Raising a lower bound with T1 and T2 operators, a few at a time: 6 electrons in 5 orbitals of morpholine, with one electron removed

Morpholine (C₄H₉NO, SMILES C1COCCN1, with its heavy atoms numbered from the left). Bond lengths in Å: C5–N 1.45; C5–H14 1.09. We keep 6 electrons in 5 atom-centred combinations of RHF/6-31G orbitals, and freeze the other 42. They are 1 = sp(C5→N), 2 = sp(N→C5), 3 = sp(C5→H14), 4 = s(H14), 5 = sp(N).

Let a_p and b_p remove an up and a down electron from orbital p, and E_pq = a_p†a_q + b_p†b_q. Then H = Σ h_pq E_pq + ½ Σ (pq|rs) (E_pq E_rs − δ_qr E_ps) is defined by these rounded integrals, with h_pq = h_qp and (pq|rs) = (qp|rs) = (rs|pq). Any others are set to zero. That can drop small repulsion integrals, apart from their mean field, which we add to h. With that and the rounding, this H is only a model of the active space. Energies are in millihartree.
h11 = −2644, h22 = −3052, h33 = −2529, h44 = −1962, h55 = −2712, h12 = −472, h13 = −178, h14 = −71, h15 = −28, h23 = −26, h24 = −30, h25 = −169, h34 = −408, h35 = −15, h45 = 3
(11|11) = 775, (11|22) = 510, (11|33) = 650, (11|44) = 375, (11|55) = 369, (22|22) = 929, (22|33) = 381, (22|44) = 265, (22|55) = 651, (33|33) = 802, (33|44) = 492, (33|55) = 298, (44|44) = 816, (44|55) = 232, (55|55) = 719
(12|12) = 14, (13|13) = 68, (14|14) = 6, (15|15) = 7, (23|23) = 3, (25|25) = 59, (34|34) = 14
(11|12) = 20, (11|13) = 29, (11|14) = 19, (11|15) = −29, (11|23) = 3, (11|25) = 19, (11|34) = −22, (11|35) = −3, (11|45) = −2, (22|12) = 9, (22|13) = 28, (22|14) = 14, (22|23) = −21, (22|24) = −2, (22|25) = 35, (22|34) = −8, (22|45) = 3, (33|12) = −5, (33|13) = 28, (33|14) = 7, (33|15) = −21, (33|23) = 14, (33|24) = −2, (33|25) = 17, (33|35) = −11, (33|45) = −2, (44|13) = 23, (44|14) = −20, (44|15) = −6, (44|23) = 9, (44|24) = −2, (44|25) = 13, (44|34) = 25, (44|35) = −6, (44|45) = −5, (55|12) = −8, (55|13) = 22, (55|14) = 9, (55|15) = 19, (55|23) = −13, (55|25) = 37, (55|34) = −3, (55|45) = 4
(12|13) = 6, (12|15) = −3, (12|25) = 3, (13|14) = −4, (13|23) = −3, (13|25) = 6, (13|34) = 6, (13|35) = −3, (14|34) = −3, (15|34) = 2, (25|35) = −2

Here we take one electron away, and keep the same orbitals and geometry.

E₀ is the lowest energy of this finite-basis H for N↑ = 3 up and N↓ = 2 down electrons. Write u_p = a_p†a_p and d_p = b_p†b_p for the occupations. ⟨H⟩ is linear in the moments, the expectation values of normal-ordered products, which make up the reduced density matrices (RDMs). As H is real, we can take the state to be real, so that a product and its adjoint have the same moment. Minimizing ⟨H⟩ over all values of the moments that meet a chosen set of necessary conditions is a semidefinite program, and gives a lower bound (the variational 2-RDM method, or bootstrap).

The N-representability conditions that we impose are:
- Sum rules: ⟨(N↑ − 3)X⟩ = ⟨(N↓ − 2)X⟩ = 0, where X is 1, a_p†a_q or b_p†b_q.
- The square O†O has ⟨O†O⟩ ≥ 0 for every real combination O of the operators in a chosen basis, so that their moment matrix ⟨A†B⟩ is positive semidefinite. It has a block for each way of changing N↑ and N↓: a†a (with b†b and 1), a†b, b†a, aa, ba, bb, a†a†, a†b†, b†b†, a, b, a† and b†. Complete blocks give the P (pair), Q (hole pair) and G (particle–hole) conditions.

For a cubic operator O, the three-body terms cancel in the anticommutator {O†, O} = O†O + OO†, which we take as its square. So ⟨{O†, O}⟩ ≥ 0 is one more condition on the same moments (Erdahl). Cubic operators in the basis get blocks of their own, with entries ⟨{A†, B}⟩. The blocks are a†aa (with b†ba), b†bb (with a†ba), a†bb and b†aa, which if complete give the T2 condition, and aaa, baa, bba and bbb, which give T1. As in the T2′ condition, blocks a†aa and b†bb can also take linear operators L′ and L″, through ⟨(O + L′)†(O + L′) + (O + L″)(O + L″)†⟩ ≥ 0.

This H is small enough to diagonalize, so we do that first. To make a trial state, we take the main kets of the exact lowest state, and optimize and round their amplitudes. This trial state, which we don't normalize, gives an upper bound. In its kets, pq creates the singlet pair a_p†b_q† + a_q†b_p†, pp creates a_p†b_p†, and a lone p creates a_p†.
ψ = 1000|22 33 5⟩ + 921|22 34 5⟩ + 788|12 33 5⟩ + 782|12 34 5⟩ + 580|22 44 5⟩ + 516|12 44 5⟩ + 431|11 34 5⟩ + 418|11 33 5⟩ + 306|11 44 5⟩ − 259|33 55 2⟩ − 224|34 55 2⟩ − 202|33 55 1⟩ − 192|34 55 1⟩ − 131|44 55 2⟩ − 119|44 55 1⟩ − 60|11 24 5⟩ + 53|14 22 5⟩ − 52|11 23 5⟩ + 45|13 22 5⟩ + 42|25 33 1⟩ + 39|25 34 1⟩ − 38|11 22 5⟩ − 36|22 33 4⟩ − 26|11 33 2⟩ + 26|22 33 1⟩ + 25|13 24 5⟩ + 25|25 44 1⟩ − 23|12 33 4⟩ + 22|22 44 3⟩ − 19|11 34 2⟩ + 14|12 44 3⟩ + 14|22 34 1⟩ + 13|11 55 2⟩ − 13|23 44 5⟩ − 11|11 33 4⟩ − 10|11 44 2⟩ − 10|13 44 5⟩ − 9|13 55 2⟩ − 9|14 55 2⟩ − 8|11 25 3⟩ − 8|11 25 4⟩ + 8|11 55 4⟩ − 8|13 55 4⟩ − 8|15 33 4⟩ − 8|33 44 5⟩ + 7|11 44 3⟩ + 7|15 22 3⟩ + 7|15 22 4⟩ + 7|25 44 3⟩ + 7|33 45 2⟩ + 6|11 55 3⟩ + 6|44 55 3⟩ − 5|13 22 4⟩ + 5|15 44 3⟩ + 5|22 55 3⟩ − 5|25 33 4⟩ + 4|11 23 4⟩ + 4|22 44 1⟩
Its energy is U ≈ −10315.867, and its correlation energy, counted from the determinant of its most occupied natural orbitals, is 29. The orbitals hold 0.68, 1.29, 1.19, 0.81 and 1.04 electrons, each rounded separately. By the gap we mean U minus the lower bound, and by a gain or loss a rise or fall of the lower bound. We also use E₀ to judge our progress and decide when to stop.

We start with every linear and quadratic operator in the basis. The bound is then −10316.994.

At each step we look for single operators or small groups that would rule out the current minimizer, and shortlist them, mainly by cheap estimates that use ψ. We try each candidate by solving again, and keep the one that raises the bound most per operator. Those that we show or work through are picked afterwards: the winner, and a sample that favours large gains and violations. Choices are made before rounding, and ties or very near ties are broken arbitrarily. Gains, losses and computed bounds follow from the rounded gaps, so a very small gain or loss shows as zero. Moments, matrix entries, weights and other diagnostics are each rounded from unrounded values, so they can disagree in the last digits, or show as zero when small. Numbers are computed in floating point unless they are called proved. Proved bounds are rounded outwards, and the windows between them come from the printed numbers, as do percentages. By the minimizer we mean the optimal moments, taken near their analytic centre if they aren't unique.

The dual solution is a certificate: it writes ⟨H⟩ as the bound plus nonnegative terms, such as weighted squares. A term's slack is its value in ψ, so the slacks add up to the gap and show where the bound, or ψ, falls short. In a tight certificate, an operator's square can therefore have a large weight only if the operator nearly annihilates ψ. A certificate's split into squares isn't unique, so squares that we quote in different places can come from different splits.

Step 1. The gap is 1.127. We try 24 candidates, and show 5.
Slack in each block or other part of the certificate, leaving out any that rounds to zero: a†a 0.66, a†b 0.15, b†a 0.02, ba 0.13, bb 0.06, a†a† 0.03, a†b† 0.08.
Gains from some candidates: b1†a4a1, b3†a4a1, b3†a4a3 and b3†a5a4 → 0.012; b1a2a1, b3a3a2, b1a4a2 and b1a4a3 → 0.017; b2a3a1, b2a4a1, b4a4a1, b2a3a2 and b4a4a3 → 0.056; b1a4a1, b3a4a1, b3a3a2, b4a3a2 and b1a4a3 → 0.057; b5b1a2 and b5b2a2 → 0.016.
A larger group can help where its members can't. So when progress is slow, we may also add many of a block's operators at once, and repeatedly drop those that the certificate needs least. Of the groups along the way that are small enough for one step (never over 14) and keep over 15% of the gain that the pruning starts with, we take the one that gains most per operator. Blocks that are hardly violated or lack fewer than four operators are left out. A dash means that the operators added gain too little to be worth pruning, or that pruning left no such group. In blocks a†aa and b†bb the pruning starts from only 64 of the missing operators.
block | lowest eigenvalue if complete | missing operators | gain from all | group left by pruning | its gain | per operator
a†aa | −0.0026 | 185 | 1.103 | – | – | –
b†bb | −0.0025 | 185 | 1.103 | – | – | –
a†bb | −0.0010 | 50 | 0.647 | a1†b2b1, a1†b5b1, a1†b3b2, a1†b5b2, a1†b4b3, a2†b2b1, a2†b3b2, a2†b4b3, a3†b4b1, a3†b3b2, a3†b4b2, a3†b5b4, a5†b5b1, a5†b5b2 | 0.207 | 0.015
b†aa | −0.0011 | 50 | 0.651 | b1†a2a1, b1†a3a2, b1†a4a3, b2†a3a1, b2†a4a3, b2†a5a4, b3†a3a2, b3†a4a2, b4†a3a1, b4†a4a1, b5†a5a1, b5†a4a2, b5†a5a2 | 0.225 | 0.017
baa | −0.0012 | 50 | 0.923 | b1a2a1, b2a2a1, b4a3a1, b1a4a1, b3a4a1, b4a3a2, b4a4a2, b1a4a3, b3a4a3, b4a4a3, b3a5a4 | 0.337 | 0.031
bba | −0.0011 | 50 | 0.924 | b2b1a1, b4b1a1, b3b2a1, b4b3a1, b5b3a1, b2b1a2, b5b1a2, b5b2a2, b4b1a3, b4b3a3, b3b1a4, b4b2a4, b4b3a4, b5b4a4 | 0.205 | 0.015
We keep b1a2a1, b2a2a1, b4a3a1, b1a4a1, b3a4a1, b4a3a2, b4a4a2, b1a4a3, b3a4a3, b4a4a3 and b3a5a4.

In tables, O combines the new operators, and perhaps some already in the basis, so that its square has a negative average at the minimizer.

Steps 2 and 3, showing only what we keep:
step | gap | add | O | ⟨{O†, O}⟩ | in ψ | gain
2 | 0.790 | b1a5a4 | b1a4a3 − 0.35 b4a4a3 + 0.13 b4a3a1 − 0.12 b4a4a2 + 0.04 b1a4a1 + 0.03 b1a5a4 | −0.000088 | 0.000071 | 0.033
3 | 0.757 | b1a3a1 | b3a4a1 − 0.8 b4a3a1 − 0.6 b2a2a1 − 0.5 b4a4a3 − 0.21 b4a4a2 − 0.05 b1a3a1 | −0.00010 | 0.00022 | 0.027

If a square averages to −v at the minimizer, forcing it up to zero should raise the bound by about kv²/2, where k is its stiffness. A new operator often gains more than that, since it allows other squares too. One extra solve gives the stiffness of every square: 1/k = gᵀ(∇²Φ)⁻¹g, where g is the gradient of that average with respect to the independent moments, and Φ = −μ Σ log det is the interior-point solver's barrier, summed over the blocks and scalar inequalities, at the central path's point with μ = gap/200.

Step 4. The gap is 0.730. We try 31 candidates, and show 10.
Slack by part: a†a 0.35, a†b 0.09, b†a 0.03, ba 0.06, bb 0.06, a†a† 0.01, a†b† 0.05, baa 0.08.
Terms with most slack, taking at most one from each block: the square of d2 + 0.72 u2 − 0.66 d4 + 0.62 d1 + … with weight 98 has 0.20; the square of a2†b2 + 0.95 a1†b1 − 0.74 a2†b1 − 0.41 a5†b2 + … with weight 136 has 0.05.
add | lowest eigenvector of the enlarged matrix | eigenvalue −v | eigenvector's square in ψ | k | kv²/2 | gain
b3a3a1, b4a4a1, b1a3a2 | 0.6 b4a4a1 + 0.4 b4a3a1 − 0.3 b3a3a1 + 0.3 b3a4a3 + … | −0.00060 | 0.000090 | 220000 | 0.040 | 0.099
b2a4a1, b5a4a2 | 0.8 b4a4a3 − 0.4 b3a4a3 − 0.2 b4a3a1 + 0.2 b2a2a1 + … | −0.00033 | 0.00010 | 1300000 | 0.071 | 0.083
b1a5a1 | 0.6 b1a2a1 − 0.5 b3a4a3 + 0.4 b2a2a1 + 0.05 b1a5a1 + … | −0.00010 | 0.000083 | 2300000 | 0.012 | 0.018
b1a3a2 | 0.7 b4a4a3 − 0.6 b3a4a3 + 0.3 b1a4a1 − 0.2 b1a3a2 + … | −0.00032 | 0.00011 | 1000000 | 0.051 | 0.062
b3a3a2 | 0.6 b3a4a1 − 0.5 b3a3a2 − 0.4 b4a4a3 − 0.4 b4a3a1 + … | −0.00034 | 0.00018 | 180000 | 0.010 | 0.022
b1a4a2 | 0.8 b4a4a3 − 0.4 b3a4a3 + 0.2 b1a4a3 − 0.1 b1a4a2 + … | −0.00024 | 0.000068 | 1800000 | 0.052 | 0.054
b2a4a2 | 0.9 b4a4a3 + 0.4 b2a2a1 − 0.2 b4a3a1 − 0.08 b2a4a2 + … | −0.00011 | 0.00014 | 2200000 | 0.013 | 0.023
b5a4a2 | 0.8 b4a4a3 + 0.3 b2a2a1 + 0.3 b3a4a3 + 0.017 b5a4a2 + … | −0.000052 | 0.00010 | 4200000 | 0.006 | 0.013
b1a5a2 | 0.6 b1a2a1 − 0.5 b3a4a3 + 0.4 b2a2a1 + 0.03 b1a5a2 + … | −0.00011 | 0.000082 | 2200000 | 0.013 | 0.018
b5a4a3 | 0.8 b1a4a3 − 0.4 b1a2a1 + 0.3 b3a4a1 − 0.2 b5a4a3 + … | −0.000058 | 0.00013 | 1400000 | 0.002 | 0.007
We keep b1a3a2, which takes three electrons from sp(C5→N), sp(N→C5) and sp(C5→H14).

Step 5. The gap is 0.668. We try 32 candidates, and show 5.
Gains from some candidates: b3a3a1, b4a4a1 and b3a3a2 → 0.065; b2a4a1 → 0.010; b4a4a1 → 0.014; b3a4a2 → 0.009; b5b2a1 and b5b2a2 → 0.000.
We again add many operators at once and prune them. In blocks a†aa and b†bb the pruning starts from only 64 of the missing operators.
block | lowest eigenvalue if complete | missing operators | gain from all | group left by pruning | its gain | per operator
a†aa | −0.0016 | 185 | 0.644 | – | – | –
b†bb | −0.0019 | 185 | 0.644 | – | – | –
a†bb | −0.00082 | 50 | 0.397 | a1†b2b1, a1†b4b1, a1†b5b1, a1†b5b2, a1†b4b3, a2†b2b1, a2†b4b1, a3†b4b1, a3†b3b2, a3†b4b3, a3†b5b4, a4†b4b1, a4†b4b3, a5†b5b2 | 0.103 | 0.0074
b†aa | −0.00074 | 50 | 0.228 | – | – | –
baa | −0.00079 | 36 | 0.464 | b2a3a1, b3a3a1, b5a3a1, b4a4a1, b3a3a2, b1a4a2 | 0.138 | 0.023
bba | −0.00087 | 50 | 0.545 | b2b1a1, b4b1a1, b5b2a1, b4b3a1, b5b3a1, b2b1a2, b4b2a2, b5b2a2, b4b1a3, b4b3a3, b4b2a4, b4b3a4, b5b4a4 | 0.104 | 0.0080
We keep b2a3a1, b3a3a1, b5a3a1, b4a4a1, b3a3a2 and b1a4a2.

Step 6. The gap is 0.530. We try 27 candidates, and show 7.
Slack by part: a†a 0.22, a†b 0.08, b†a 0.03, ba 0.03, bb 0.06, a†a† 0.01, a†b† 0.04, baa 0.06.
Terms with most slack: the square of d2 + 0.83 u2 + 0.81 d1 − 1.66 + … with weight 118 has 0.10; the square of b4b3 + 0.04 b5b2 + 0.03 b3b1 − 0.03 b4b2 + … with weight 535 has 0.05.
add | eigenvector | −v | in ψ | k | kv²/2 | gain
b2a4a1 | 0.5 b1a3a2 + 0.5 b2a4a1 − 0.4 b2a3a1 − 0.4 b1a4a2 + … | −0.00022 | 0.00012 | 480000 | 0.012 | 0.021
b2a3a2 | 0.6 b2a3a2 − 0.4 b1a3a2 + 0.4 b1a4a3 − 0.3 b1a3a1 + … | −0.00019 | 0.00013 | 350000 | 0.006 | 0.010
b2a4a2 | 0.5 b2a3a1 − 0.5 b1a3a2 − 0.4 b1a4a1 + 0.4 b2a4a2 + … | −0.00041 | 0.00011 | 240000 | 0.020 | 0.036
b1a5a2 | 0.7 b2a2a1 + 0.6 b1a2a1 + 0.2 b4a4a2 + 0.03 b1a5a2 + … | −0.00011 | 0.000087 | 960000 | 0.006 | 0.010
b3a5a2 | 0.6 b3a4a1 + 0.5 b4a4a1 − 0.3 b4a3a1 + 0.022 b3a5a2 + … | −0.000067 | 0.000072 | 470000 | 0.001 | 0.003
b5a5a2 | 0.7 b2a2a1 + 0.6 b1a2a1 − 0.2 b3a4a1 + 0.1 b5a5a2 + … | −0.00012 | 0.000082 | 930000 | 0.007 | 0.010
b5a4a3 | 0.5 b5a4a3 − 0.5 b3a4a3 − 0.4 b4a4a3 − 0.2 b2a2a1 + … | −0.00028 | 0.00014 | 190000 | 0.007 | 0.016
We keep b2a4a2, which takes three electrons from sp(N→C5) and s(H14). To see why b2a4a2 and b1a3a2 go together, note that b2a4a2|22 34 5⟩ = b1a3a2|12 33 5⟩. These kets have amplitudes 921 and 788 in ψ, so they cancel in b2a4a2 − 1.2 b1a3a2. Its square averages to 0.061 in ψ, against 0.20 for b2a4a2 alone.

Step 7. The gap is 0.494. We try 31 candidates, and show 9.
The minimizer has ⟨d5⟩ = 0.0404 (0.0398 in ψ). For A = b5b2a2 and B = b5b1a2,
⟨{A†, A}⟩ = 1 − ⟨u2⟩ − ⟨d2⟩ − ⟨d5⟩ + ⟨u2d2⟩ + ⟨u2d5⟩ + ⟨d2d5⟩ = 0.080141
⟨{A†, B}⟩ = −⟨b1†b2⟩ + ⟨u2b1†b2⟩ + ⟨d5b1†b2⟩ = −0.137314, ⟨{B†, B}⟩ = 1 − ⟨u2⟩ − ⟨d1⟩ − ⟨d5⟩ + ⟨u2d1⟩ + ⟨u2d5⟩ + ⟨d1d5⟩ = 0.23512
So O = A + 0.58B has ⟨{O†, O}⟩ = −0.000049, against 0.00020 in ψ.
Adding b5b1a2 and b5b2a2 would give the enlarged matrix the lowest eigenvalue −0.000040, whose eigenvector's square has stiffness 150000, which suggests a gain of less than 0.001. They gain 0.001.
Other candidates:
add | eigenvector | −v | in ψ | k | kv²/2 | gain
b3a2a1 | 0.5 b3a2a1 − 0.4 b4a4a1 − 0.3 b1a3a2 + 0.3 b1a4a1 + … | −0.00017 | 0.00013 | 470000 | 0.007 | 0.013
b3a2a1, b3a4a2, b3a5a2 | 0.6 b3a2a1 + 0.4 b3a4a2 − 0.3 b1a3a2 − 0.3 b2a2a1 + … | −0.00030 | 0.00016 | 320000 | 0.014 | 0.034
b1a5a1 | 0.6 b2a2a1 + 0.6 b1a2a1 − 0.3 b3a4a1 + 0.05 b1a5a1 + … | −0.00012 | 0.00011 | 980000 | 0.007 | 0.009
b2a5a1 | 0.6 b2a2a1 + 0.6 b1a2a1 − 0.3 b3a4a1 + 0.03 b2a5a1 + … | −0.00012 | 0.00011 | 970000 | 0.007 | 0.010
b5a4a2 | 0.6 b1a4a1 − 0.4 b2a4a2 + 0.4 b1a4a2 − 0.1 b5a4a2 + … | −0.00027 | 0.000044 | 960000 | 0.035 | 0.037
b4a5a2 | 0.6 b4a4a1 + 0.5 b3a4a1 − 0.3 b3a3a1 + 0.023 b4a5a2 + … | −0.000089 | 0.00013 | 450000 | 0.002 | 0.004
b2a4a3 | 0.7 b2a4a3 + 0.3 b4a4a1 + 0.3 b3a3a2 − 0.3 b4a3a2 + … | −0.00021 | 0.000068 | 510000 | 0.011 | 0.018
b4a5a3 | 0.4 b3a4a1 + 0.4 b1a4a3 + 0.4 b1a3a2 − 0.3 b4a5a3 + … | −0.000064 | 0.000095 | 360000 | 0.001 | 0.004
We keep b5a4a2, which takes three electrons from sp(N→C5), s(H14) and sp(N).

Step 8. The gap is 0.457. We try 31 candidates, and show 7.
For A = b4b3a4, B = b4b3a3 and C = b4b1a2,
⟨{A†, A}⟩ = 1 − ⟨u4⟩ − ⟨d3⟩ − ⟨d4⟩ + ⟨u4d3⟩ + ⟨u4d4⟩ + ⟨d3d4⟩ = 0.00070
⟨{A†, B}⟩ = −⟨a3†a4⟩ + ⟨d3a3†a4⟩ + ⟨d4a3†a4⟩ = −0.00078, ⟨{B†, B}⟩ = 1 − ⟨u3⟩ − ⟨d3⟩ − ⟨d4⟩ + ⟨u3d3⟩ + ⟨u3d4⟩ + ⟨d3d4⟩ = 0.00093
⟨{A†, C}⟩ = ⟨a2†b1†b3a4⟩ = 0.0050, ⟨{B†, C}⟩ = ⟨a2†b1†b3a3⟩ = 0.0038, ⟨{C†, C}⟩ = 1 − ⟨u2⟩ − ⟨d1⟩ − ⟨d4⟩ + ⟨u2d1⟩ + ⟨u2d4⟩ + ⟨d1d4⟩ = 0.25
So O = A + 0.9B − 0.03C has ⟨{O†, O}⟩ = −0.00023, against 0.00017 in ψ.
Adding b4b1a2, b4b3a3 and b4b3a4 would give eigenvalue −0.00013 and stiffness 1400000, so we expect 0.012. They gain 0.013, though none of them helps alone.
Other candidates:
add | eigenvector | −v | in ψ | k | kv²/2 | gain
b5a2a1 | 0.7 b2a2a1 + 0.4 b1a2a1 − 0.4 b5a2a1 − 0.3 b3a4a1 + … | −0.000074 | 0.00012 | 320000 | 0.001 | 0.003
b2a4a1 | 0.6 b2a4a1 + 0.5 b1a4a1 − 0.3 b2a4a2 − 0.2 b2a3a1 + … | −0.00032 | 0.000084 | 390000 | 0.020 | 0.034
b1a5a1, b2a3a2, b5a3a2 | 0.5 b1a3a2 − 0.5 b2a3a2 + 0.4 b1a3a1 − 0.2 b1a4a1 + … | −0.00030 | 0.000046 | 490000 | 0.022 | 0.038
b2a3a2 | 0.6 b1a3a2 − 0.5 b2a3a2 + 0.3 b1a3a1 − 0.3 b2a3a1 + … | −0.00018 | 0.000079 | 580000 | 0.009 | 0.015
b5a3a2 | 0.5 b2a2a1 − 0.4 b1a2a1 + 0.3 b3a4a1 − 0.2 b5a3a2 + … | −0.000051 | 0.000067 | 2200000 | 0.003 | 0.008
b4a5a3 | 0.4 b1a4a3 + 0.4 b3a4a1 + 0.3 b1a3a2 − 0.3 b4a5a3 + … | −0.000071 | 0.000058 | 330000 | 0.001 | 0.003
We keep b2a4a1, which takes three electrons from sp(C5→N), sp(N→C5) and s(H14). The new certificate has b2a4a1 in the square of b1a4a1 − 0.93 b4a4a3 − 0.81 b2a4a2 + 0.42 b2a4a1 + …, with weight 109.

Step 9. The gap is 0.423. We try 40 candidates, and show 6.
Gains from some candidates: b3a2a1 and b5a2a1 → 0.014; b5a4a1, b5a4a3 and b3a5a3 → 0.031; b2a4a3 → 0.009; b3a5a3 → 0.011; b4a5a4 → 0.012; b4b3a2, b4b3a3 and b4b3a4 → 0.004.
We again add many operators at once and prune them. In blocks a†aa and b†bb the pruning starts from only 64 of the missing operators.
block | lowest eigenvalue if complete | missing operators | gain from all | group left by pruning | its gain | per operator
a†aa | −0.0010 | 185 | 0.399 | – | – | –
b†bb | −0.0015 | 185 | 0.399 | – | – | –
a†bb | −0.00062 | 50 | 0.243 | a1†b2b1, a1†b3b1, a1†b4b1, a1†b5b1, a1†b5b2, a2†b2b1, a3†b4b1, a3†b3b2, a3†b5b2, a3†b4b3, a3†b5b4, a4†b4b1, a4†b4b3, a5†b5b2 | 0.082 | 0.0059
b†aa | −0.00043 | 50 | 0.134 | b1†a2a1, b1†a4a1, b1†a3a2, b2†a2a1, b3†a3a1, b3†a4a1, b3†a4a2, b4†a3a1, b4†a4a1, b4†a3a2, b4†a4a2, b5†a2a1, b5†a5a1 | 0.021 | 0.0016
baa | −0.00046 | 27 | 0.219 | b3a4a2, b1a5a2, b2a5a2, b2a4a3, b5a4a3, b3a5a3, b4a5a3, b4a5a4 | 0.087 | 0.011
bba | −0.00062 | 50 | 0.321 | b2b1a1, b4b1a1, b3b2a1, b4b3a1, b5b3a1, b2b1a2, b5b1a2, b5b2a2, b4b1a3, b4b3a3, b4b2a4, b4b3a4, b5b4a4 | 0.066 | 0.0051
We keep b4a5a4, which takes three electrons from s(H14) and sp(N).

Step 10. The gap is 0.411. We try 30 candidates, and show 10.
add | eigenvector | −v | in ψ | k | kv²/2 | gain
b5a4a1 | 0.5 b2a4a1 + 0.4 b3a4a1 − 0.4 b1a4a2 + 0.2 b5a4a1 + … | −0.00014 | 0.000039 | 1100000 | 0.011 | 0.012
b5a4a1, b2a4a3, b5a4a3 | 0.6 b5a4a3 + 0.6 b2a4a3 + 0.3 b2a4a1 − 0.2 b1a4a2 + … | −0.00030 | 0.000081 | 190000 | 0.009 | 0.043
b5a3a2 | 0.5 b2a2a1 − 0.4 b3a4a3 − 0.3 b1a2a1 − 0.2 b5a3a2 + … | −0.000060 | 0.000075 | 1500000 | 0.003 | 0.007
b3a4a2 | 0.6 b4a4a1 + 0.4 b4a4a3 − 0.4 b3a3a1 − 0.4 b3a4a2 + … | −0.00011 | 0.000056 | 830000 | 0.005 | 0.007
b2a5a2 | 0.5 b2a2a1 + 0.5 b1a2a1 − 0.4 b3a4a1 + 0.022 b2a5a2 + … | −0.000069 | 0.000072 | 1200000 | 0.003 | 0.006
b4a5a2 | 0.6 b4a4a1 − 0.5 b3a3a1 + 0.4 b3a4a1 + 0.019 b4a5a2 + … | −0.000035 | 0.000055 | 1500000 | 0.001 | 0.003
b2a4a3 | 0.7 b2a4a3 + 0.3 b3a3a2 + 0.3 b4a4a1 − 0.3 b4a3a2 + … | −0.00017 | 0.000044 | 440000 | 0.006 | 0.009
b1a5a3 | 0.7 b1a4a1 − 0.5 b2a4a2 + 0.3 b2a4a1 − 0.07 b1a5a3 + … | −0.000028 | 0.000051 | 4200000 | 0.002 | 0.005
b3a5a3 | 0.6 b3a4a3 + 0.5 b4a4a3 − 0.4 b4a4a1 + 0.2 b3a5a3 + … | −0.000079 | 0.000024 | 1400000 | 0.004 | 0.010
b5a5a3 | 0.6 b4a4a3 + 0.4 b1a4a1 − 0.3 b1a4a3 − 0.1 b5a5a3 + … | −0.000016 | 0.000045 | 5300000 | 0.001 | 0.002
We keep b5a4a1, b2a4a3 and b5a4a3.

Step 11. The gap is 0.368. We try 36 candidates, and show 10.
Terms with most slack: the square of d2 + 0.88 u2 − 0.85 d4 − 0.79 a2†a1 + … with weight 84 has 0.06; the square of b4b3 + 0.03 b5b2 + 0.03 b3b1 + 0.03 b5b4 + … with weight 505 has 0.05; the square of a1†b1 − 0.7 a1†b2 + 0.35 a4†b4 − 0.32 a4†b3 + … with weight 159 has 0.026.
For A = b4b3a4, B = b4b3a3 and C = b4b1a2,
⟨{A†, A}⟩ = 1 − ⟨u4⟩ − ⟨d3⟩ − ⟨d4⟩ + ⟨u4d3⟩ + ⟨u4d4⟩ + ⟨d3d4⟩ = 0.00071
⟨{A†, B}⟩ = −⟨a3†a4⟩ + ⟨d3a3†a4⟩ + ⟨d4a3†a4⟩ = −0.00080, ⟨{B†, B}⟩ = 1 − ⟨u3⟩ − ⟨d3⟩ − ⟨d4⟩ + ⟨u3d3⟩ + ⟨u3d4⟩ + ⟨d3d4⟩ = 0.00097
⟨{A†, C}⟩ = ⟨a2†b1†b3a4⟩ = 0.0049, ⟨{B†, C}⟩ = ⟨a2†b1†b3a3⟩ = 0.0037, ⟨{C†, C}⟩ = 1 − ⟨u2⟩ − ⟨d1⟩ − ⟨d4⟩ + ⟨u2d1⟩ + ⟨u2d4⟩ + ⟨d1d4⟩ = 0.25
So O = A + 0.8B − 0.03C has ⟨{O†, O}⟩ = −0.00020, against 0.00016 in ψ.
Adding b4b1a2, b4b3a3 and b4b3a4 would give eigenvalue −0.00012 and stiffness 1800000, so we expect 0.013. They gain 0.013, though none of them helps alone.
Other candidates:
add | eigenvector | −v | in ψ | k | kv²/2 | gain
b3a2a1 | 0.5 b1a3a2 − 0.4 b3a2a1 − 0.4 b2a3a1 + 0.3 b4a4a1 + … | −0.000074 | 0.000077 | 970000 | 0.003 | 0.007
b1a5a1 | 0.5 b1a2a1 − 0.4 b1a4a3 − 0.4 b3a4a1 + 0.03 b1a5a1 + … | −0.000017 | 0.000043 | 8500000 | 0.001 | 0.003
b2a5a1 | 0.5 b1a4a3 − 0.5 b1a2a1 + 0.4 b3a4a1 − 0.017 b2a5a1 + … | −0.000019 | 0.000052 | 7900000 | 0.001 | 0.003
b3a5a1 | 0.4 b4a4a1 + 0.4 b3a4a1 + 0.3 b1a2a1 + 0.03 b3a5a1 + … | −0.00010 | 0.000077 | 580000 | 0.003 | 0.005
b3a4a2 | 0.4 b4a4a1 − 0.4 b3a4a2 + 0.4 b4a4a3 − 0.3 b3a3a1 + … | −0.00014 | 0.000064 | 650000 | 0.006 | 0.011
b1a5a2 | 0.5 b1a2a1 − 0.4 b1a4a3 − 0.4 b3a4a1 + 0.016 b1a5a2 + … | −0.000019 | 0.000045 | 7400000 | 0.001 | 0.003
b3a5a3 | 0.5 b4a4a3 + 0.4 b3a4a3 − 0.3 b3a5a4 + 0.2 b3a5a3 + … | −0.000087 | 0.000046 | 970000 | 0.004 | 0.010
b3a5a3, b4a5a3 | 0.6 b4a5a3 − 0.4 b3a5a3 + 0.3 b3a3a2 − 0.3 b2a4a3 + … | −0.00017 | 0.00014 | 450000 | 0.007 | 0.021
b5a5a3 | 0.5 b1a4a1 + 0.3 b2a4a1 − 0.3 b4a3a1 − 0.2 b5a5a3 + … | −0.000027 | 0.000038 | 4100000 | 0.001 | 0.004
We keep b3a4a2, which takes three electrons from sp(N→C5), sp(C5→H14) and s(H14).

Step 12. The gap is 0.357. We try 28 candidates, and show 7.
For A = b4b3a4, B = b4b3a3 and C = b4b1a2,
⟨{A†, A}⟩ = 1 − ⟨u4⟩ − ⟨d3⟩ − ⟨d4⟩ + ⟨u4d3⟩ + ⟨u4d4⟩ + ⟨d3d4⟩ = 0.00074
⟨{A†, B}⟩ = −⟨a3†a4⟩ + ⟨d3a3†a4⟩ + ⟨d4a3†a4⟩ = −0.00081, ⟨{B†, B}⟩ = 1 − ⟨u3⟩ − ⟨d3⟩ − ⟨d4⟩ + ⟨u3d3⟩ + ⟨u3d4⟩ + ⟨d3d4⟩ = 0.00097
⟨{A†, C}⟩ = ⟨a2†b1†b3a4⟩ = 0.0048, ⟨{B†, C}⟩ = ⟨a2†b1†b3a3⟩ = 0.0036, ⟨{C†, C}⟩ = 1 − ⟨u2⟩ − ⟨d1⟩ − ⟨d4⟩ + ⟨u2d1⟩ + ⟨u2d4⟩ + ⟨d1d4⟩ = 0.25
So O = A + 0.9B − 0.03C has ⟨{O†, O}⟩ = −0.00019, against 0.00017 in ψ.
Adding b4b1a2, b4b3a3 and b4b3a4 would give eigenvalue −0.00011 and stiffness 2000000, so we expect 0.012. They gain 0.014, though none of them helps alone.
Other candidates:
add | eigenvector | −v | in ψ | k | kv²/2 | gain
b4a5a1 | 0.4 b3a4a1 + 0.4 b4a4a1 + 0.3 b1a2a1 + 0.04 b4a5a1 + … | −0.000063 | 0.000062 | 760000 | 0.002 | 0.005
b2a3a2 | 0.4 b2a3a2 + 0.4 b4a4a1 − 0.3 b1a3a1 + 0.3 b1a4a3 + … | −0.000083 | 0.000082 | 740000 | 0.003 | 0.007
b1a5a2 | 0.5 b1a2a1 − 0.4 b1a4a3 − 0.4 b3a4a1 + 0.016 b1a5a2 + … | −0.000020 | 0.000043 | 7000000 | 0.001 | 0.004
b2a5a2 | 0.5 b1a2a1 − 0.4 b1a4a3 − 0.4 b3a4a1 + 0.014 b2a5a2 + … | −0.000024 | 0.000049 | 5300000 | 0.002 | 0.004
b3a5a3 | 0.5 b4a4a3 + 0.4 b3a4a3 − 0.3 b3a5a4 + 0.2 b3a5a3 + … | −0.000089 | 0.000043 | 930000 | 0.004 | 0.010
b3a5a3, b4a5a3 | 0.5 b4a5a3 − 0.4 b3a5a3 − 0.3 b2a4a3 + 0.3 b3a3a2 + … | −0.00015 | 0.00010 | 670000 | 0.008 | 0.023
We keep b3a5a3 and b4a5a3. Note that b4a5a3|12 34 5⟩ = b3a5a3|12 33 5⟩. These kets have amplitudes 782 and 788 in ψ, so they cancel in b4a5a3 − 0.99 b3a5a3. Its square averages to 0.0017 in ψ, against 0.28 for b4a5a3 alone. The new certificate has b3a5a3 in the square of b3a4a3 − 0.95 b4a4a1 + 0.85 b4a4a3 + 0.54 b3a5a3 − 0.49 b4a5a3 + …, with weight 69.

Step 13. The gap is 0.334. We try 31 candidates, and show 7.
Slack by part: a†a 0.123, a†b 0.043, b†a 0.011, ba 0.017, bb 0.046, a†a† 0.006, a†b† 0.022, baa 0.066.
Gains from some candidates: a1†b4b1, a1†b3b2, a3†b4b3 and a4†b4b3 → 0.001; b3a2a1 → 0.009; b3a5a1 → 0.007; b2a3a2 → 0.009; b2a3a2, b5a3a2, b1a5a2 and b2a5a2 → 0.037; b2a5a3, b5a5a3 and b5a5a4 → 0.015; b2b1a1, b5b1a1, b2b1a2 and b3b2a4 → 0.008.
We again add many operators at once and prune them. In blocks a†aa and b†bb the pruning starts from only 64 of the missing operators.
block | lowest eigenvalue if complete | missing operators | gain from all | group left by pruning | its gain | per operator
a†aa | −0.00084 | 185 | 0.310 | – | – | –
b†bb | −0.0013 | 185 | 0.310 | – | – | –
a†bb | −0.00052 | 50 | 0.196 | a1†b2b1, a1†b4b1, a1†b5b1, a1†b3b2, a1†b5b2, a2†b2b1, a2†b4b1, a2†b3b2, a3†b3b2, a3†b4b3, a4†b2b1, a4†b5b1, a4†b4b3, a5†b5b2 | 0.058 | 0.0041
b†aa | −0.00023 | 50 | 0.090 | – | – | –
baa | −0.00028 | 20 | 0.130 | b3a5a1, b1a5a2, b2a5a2 | 0.027 | 0.0090
bba | −0.00054 | 50 | 0.254 | b2b1a1, b2b1a2, b4b1a2, b4b1a3, b4b3a3, b4b3a4 | 0.042 | 0.0070
We keep b2a3a2, b5a3a2, b1a5a2 and b2a5a2.

Step 14. The gap is 0.297. We try 23 candidates, and show 9.
add | eigenvector | −v | in ψ | k | kv²/2 | gain
b3a2a1 | 0.4 b1a2a1 − 0.4 b3a2a1 + 0.3 b4a4a1 − 0.3 b3a3a1 + … | −0.000078 | 0.000060 | 1200000 | 0.004 | 0.009
b3a5a1 | 0.4 b4a5a3 + 0.4 b2a3a2 − 0.3 b1a5a2 + 0.04 b3a5a1 + … | −0.00010 | 0.000053 | 1300000 | 0.007 | 0.012
b5a5a1 | 0.4 b2a3a1 − 0.4 b2a4a1 − 0.3 b5a5a1 + 0.3 b1a4a2 + … | −0.000032 | 0.000031 | 1000000 | 0.001 | 0.002
b3a5a2 | 0.4 b4a5a3 + 0.3 b2a3a2 − 0.3 b1a5a2 + 0.03 b3a5a2 + … | −0.000093 | 0.000058 | 1400000 | 0.006 | 0.010
b4a5a2 | 0.4 b4a5a3 + 0.4 b2a3a2 − 0.3 b2a4a1 + 0.03 b4a5a2 + … | −0.000066 | 0.000071 | 1500000 | 0.003 | 0.005
b1a5a3 | 0.5 b1a4a1 + 0.5 b2a4a1 − 0.4 b2a4a2 − 0.08 b1a5a3 + … | −0.000041 | 0.000029 | 2900000 | 0.002 | 0.006
b1a5a3, b2a5a3, b2a5a4 | 0.4 b1a5a4 − 0.4 b1a5a3 − 0.3 b2a5a4 + 0.3 b2a5a3 + … | −0.00016 | 0.000058 | 620000 | 0.008 | 0.018
b2a5a3, b5a5a3, b5a5a4 | 0.7 b5a5a3 − 0.4 b5a5a4 − 0.3 b4a4a3 − 0.2 b1a4a1 + … | −0.00010 | 0.000035 | 680000 | 0.003 | 0.012
b2a5a4 | 0.3 b2a4a1 − 0.3 b1a4a2 + 0.3 b5a4a3 + 0.09 b2a5a4 + … | −0.000021 | 0.000038 | 2700000 | 0.001 | 0.002
We keep b3a5a1, which takes three electrons from sp(C5→N), sp(C5→H14) and sp(N).

Step 15. The gap is 0.285. We try 24 candidates, and show 5.
Gains from some candidates: b3a2a1 → 0.006; b4a2a1 → 0.003; b4a5a1 → 0.007; b1a5a3 → 0.006; b5b2a1 and b5b2a2 → 0.000.
We again add many operators at once and prune them. In blocks a†aa and b†bb the pruning starts from only 64 of the missing operators.
block | lowest eigenvalue if complete | missing operators | gain from all | group left by pruning | its gain | per operator
a†aa | −0.00081 | 185 | 0.262 | – | – | –
b†bb | −0.0013 | 185 | 0.261 | – | – | –
a†bb | −0.00044 | 50 | 0.164 | a1†b2b1, a1†b5b2, a2†b2b1, a2†b3b1, a2†b4b1, a3†b4b1, a3†b4b2, a3†b4b3, a4†b4b1, a4†b3b2, a4†b4b3, a5†b5b2 | 0.059 | 0.0049
b†aa | −0.00017 | 50 | 0.065 | – | – | –
baa | −0.00023 | 15 | 0.081 | b4a5a1, b1a5a3, b2a5a3, b5a5a3, b2a5a4, b5a5a4 | 0.039 | 0.0065
bba | −0.00049 | 50 | 0.211 | b2b1a1, b3b1a1, b3b2a1, b5b2a1, b5b3a1, b2b1a2, b5b1a2, b5b2a2, b3b1a3, b3b2a3, b4b2a3, b4b3a3, b4b2a4, b4b3a4 | 0.072 | 0.0051
We keep b4a5a1, which takes three electrons from sp(C5→N), s(H14) and sp(N).

Steps 16 to 19, showing only what we keep:
step | gap | add | O | ⟨{O†, O}⟩ | in ψ | gain
16 | 0.278 | b4b1a1, b4b2a2, b4b3a3, b4b3a4 | b4b3a4 + 0.9 b4b3a3 + 0.05 b4b1a1 − 0.03 b4b2a2 | −0.00029 | 0.000041 | 0.029
17 | 0.249 | b3a2a1 | (no short one found with round coefficients and a sizeable violation) | – | – | 0.010
18 | 0.239 | b1a5a3 | (no short one found with round coefficients and a sizeable violation) | – | – | 0.006
19 | 0.233 | b4a2a1, b2a5a3, b2a5a4 | (no short one found with round coefficients and a sizeable violation) | – | – | 0.017

At step 2 we also tried adding many operators at once and pruning them, but got no better small group. With 45 operators added, the bound is −10316.083 and the gap is 0.216. We stop here to keep the program small.

To judge what completing one block would gain, we can add up kv²/2 over the negative eigenvectors that it would have at the last minimizer:
block | lowest eigenvalue | Σ kv²/2 | gain
a†aa | −0.00071 | 0.42 | 0.193
b†bb | −0.0012 | 0.59 | 0.192
a†bb | −0.00038 | 0.12 | 0.122
b†aa | −0.00014 | 0.035 | 0.052
aaa | 0 | 0 | 0.000
baa | −0.00012 | 0.015 | 0.032
bba | −0.00044 | 0.20 | 0.151
bbb | 0 | 0 | 0.000
Completing every cubic block would leave a gap of 0.021.

To see which of the first 18 choices still matter, we take each out of the final basis in turn:
operators | gain when added | loss if removed now
b1a2a1, b2a2a1, b4a3a1, b1a4a1, b3a4a1, b4a3a2, b4a4a2, b1a4a3, b3a4a3, b4a4a3, b3a5a4 | 0.337 | 0.521
b1a5a4 | 0.033 | 0.011
b1a3a1 | 0.027 | 0.013
b1a3a2 | 0.062 | 0.027
b2a3a1, b3a3a1, b5a3a1, b4a4a1, b3a3a2, b1a4a2 | 0.138 | 0.177
b2a4a2 | 0.036 | 0.013
b5a4a2 | 0.037 | 0.003
b2a4a1 | 0.034 | 0.017
b4a5a4 | 0.012 | 0.023
b5a4a1, b2a4a3, b5a4a3 | 0.043 | 0.035
b3a4a2 | 0.011 | 0.009
b3a5a3, b4a5a3 | 0.023 | 0.028
b2a3a2, b5a3a2, b1a5a2, b2a5a2 | 0.037 | 0.040
b3a5a1 | 0.012 | 0.012
b4a5a1 | 0.007 | 0.007
b4b1a1, b4b2a2, b4b3a3, b4b3a4 | 0.029 | 0.031
b3a2a1 | 0.010 | 0.011
b1a5a3 | 0.006 | 0.011

The sum-of-squares certificate for the conditions that we chose, rounded to rational numbers and verified in exact arithmetic, proves E₀ ≥ −10316.083. These are some of its main squares:
weight | operator | slack
437 | b4a4a3 − 0.23 b2a4a1 + 0.13 b1a4a2 + 0.09 b1a3a1 + … | 0.003
238 | b4a4a1 − 0.76 b3a3a1 + 0.37 b3a3a2 − 0.25 b4a3a2 + … | 0.006
235 | b3a4a3 + 0.39 b1a3a2 − 0.24 b2a3a1 + 0.19 b3a5a3 + … | 0.003
186 | b1a4a3 + 0.54 b2a4a3 + 0.46 b2a2a1 + 0.38 b3a4a1 + … | 0.004
151 | b1a2a1 − 0.33 b2a2a1 + 0.31 b5a4a3 + 0.31 b2a4a3 + … | 0.004
123 | b1a3a2 − 0.55 b2a3a1 − 0.48 b2a3a2 − 0.38 b3a2a1 + … | 0.004
Note that (b3a3a1)†|22 44 5⟩ = (b4a4a1)†|22 33 5⟩. These kets have amplitudes 580 and 1000 in ψ, so they cancel in the adjoint of b3a3a1 − 0.58 b4a4a1. Its square averages to 0.037 in ψ, against 0.18 for b3a3a1 alone.
Note that b1a3a2|12 33 5⟩ = b2a3a1|12 33 5⟩. So this ket of ψ is annihilated by b1a3a2 − b2a3a1. Its square averages to 0.016 in ψ, against 0.25 for b1a3a2 alone.

With the trial state, we have proved −10316.083 ≤ E₀ ≤ −10315.866, a window of 0.217, or 0.75% of ψ's correlation energy. Our earlier diagonalization gave E₀ ≈ −10315.888, so the lower bound is off by 0.195 and the upper by 0.022.